7 + 5 unequal charges on the sphere S² with the inverse-cube repulsion 1/r³

12 classical particles lie on the unit sphere in ℝ³: 7 of kind A with charge q = 1 and 5 of kind B with charge q = 2. A pair at chord distance r has the energy qq′ times 1/r³. Enclose the lowest total energy E₀.

Bounds are rounded outwards (lower ones down, upper ones up). Unless stated otherwise, gaps come from the printed bounds.

With t = x·y = 1 − r²/2, two unit charges have f(t) = 1/(2 − 2t)^(3/2). The zonal polynomials of S² are P₁ = t, P₂ = (3t² − 1)/2, P₃ = (5t³ − 3t)/2, P₄ = (35t⁴ − 30t² + 3)/8, … By the addition theorem, Σ_ij z_i z_j P_k(t_ij) ≥ 0 for any weights z.

First take z = q. Then any h = Σ c_k P_k ≤ f with c₁, c₂, … ≥ 0 gives E₀ ≥ [289c₀ − 27h(1)]/2, as Σq = 17 and Σq² = 27. That is the Delsarte–Yudin problem for M = 289/27 ≈ 10.704 equal particles. If their low multipoles vanished, a particle's partners would have Σ t^j = M⟨t^j⟩ − 1, with the uniform average ⟨t^j⟩, that is −1, 2.5679, −1, 1.1407, −1, … The best h of degree m touches f at the nodes t of their Gauss or Radau rule, with weights w, and proves 13.5 Σ w f. The table uses the unrounded t and w.
m | t (w) | f(t) | lower bound
1 | −0.103 (9.7) | 0.3052 | 39.9
2 | −1 (2.33), 0.180 (7.38) | 0.1250, 0.4763 | 51.3
3 | −0.655 (4.41), 0.357 (5.29) | 0.1660, 0.6856 | 58.88
4 | −1 (0.75), −0.506 (4.21), 0.395 (4.75) | 0.1250, 0.1914, 0.7522 | 60.33

A single h touches f at the same t for all pairs, whatever their charges. Instead give pairs of the kinds a and b their own h_ab = c_ab + Σ G_k[a, b] P_k ≤ f. If the matrices G_k are positive semidefinite, each multipole term T_k = ½ Σ_ij q_i q_j G_k[a_i, a_j] P_k(t_ij) is nonnegative, and E is a constant plus Σ_pairs qq′(f − h_ab) + Σ T_k. A certificate of degree 4, checked in interval arithmetic, is
h_AA = 0.8381 + 1.517 P₁ + 1.328 P₂ + 0.819 P₃ + 0.293 P₄
h_AB = 0.7513 + 1.232 P₁ + 0.959 P₂ + 0.498 P₃ + 0.142 P₄
h_BB = 0.6664 + 1.001 P₁ + 0.693 P₂ + 0.303 P₃ + 0.069 P₄
The G_k pass an exact positivity test, with determinants 0.00069, 0.00062, 0.00015, 5.3×10⁻⁵. The constant is qq′c_ab for each pair, less ½q² Σ_k G_k[a, a] for each particle:
E₀ ≥ 21 × 0.8381 + 70 × 0.7513 + 40 × 0.6664 − 3.5 × 3.957 − 10 × 2.066 = 62.3376.

Semidefinite programs give the best certificates. The middle columns are the dual optimum's nearest shell with at least 0.05 partners, as t (partners), and are uncertified.
degree | A around A | A around B | B around B | lower bound | seconds
1 | −0.032 (6) | −0.093 (7) | −0.156 (4) | 40.1 | 0.09
2 | 0.279 (3.91) | 0.195 (5.86) | 0.1 (2.73) | 51.7 | 0.1
4 | 0.558 (2.29) | 0.427 (3.58) | 0.262 (2) | 62.372 | 0.2
5 | 0.553 (1.75) | 0.434 (4.12) | 0.272 (1.42) | 62.524 | 0.3
9 | 0.543 (1.71) | 0.436 (4.17) | 0.297 (1.25) | 62.579 | 0.5
16 | 0.542 (1.72) | 0.436 (4.17) | 0.298 (1.24) | 62.580 | 1.0

The best of 800 numerical descents (point group Cs) has its nearest pairs in these ranges (up to four in a row).
pairs | t (partners) | energy of all such pairs
A around A | 0.59 to 0.5 (3.43), −0.2 to −0.29 (1.71), −0.39 (0.57), −0.95 (0.29) | 15.8441
A around B | 0.48 to 0.43 (2), 0.35 (0.2), −0.31 to −0.33 (1.2), −0.44 to −0.51 (1.6) | 27.5083
B around B | 0.34 to 0.27 (2.8), −0.53 (0.4), −0.68 (0.8) | 19.5360
So 62.580 ≤ E₀ ≤ 62.889. Relative to the upper bound, the gap is 4.1% with a single h of degree 4, and with matrices 36% at degree 1, 18% at 2, 0.82% at 4, 0.58% at 5, 0.49% at 9 and 0.49% at 16.

From unrounded values, the last gap comes from T₁ (37%), f − h on AB pairs (15%), f − h on AA pairs (12%), f − h on BB pairs (6%) and other terms, each no larger (30% in all). In the degree-16 certificate, the top eigenvectors of G₁, G₂, …, times the charges, weight a B 1.59, 1.4, 1.15, 0.8, 0.19 times as much as an A, against the charge ratio 2.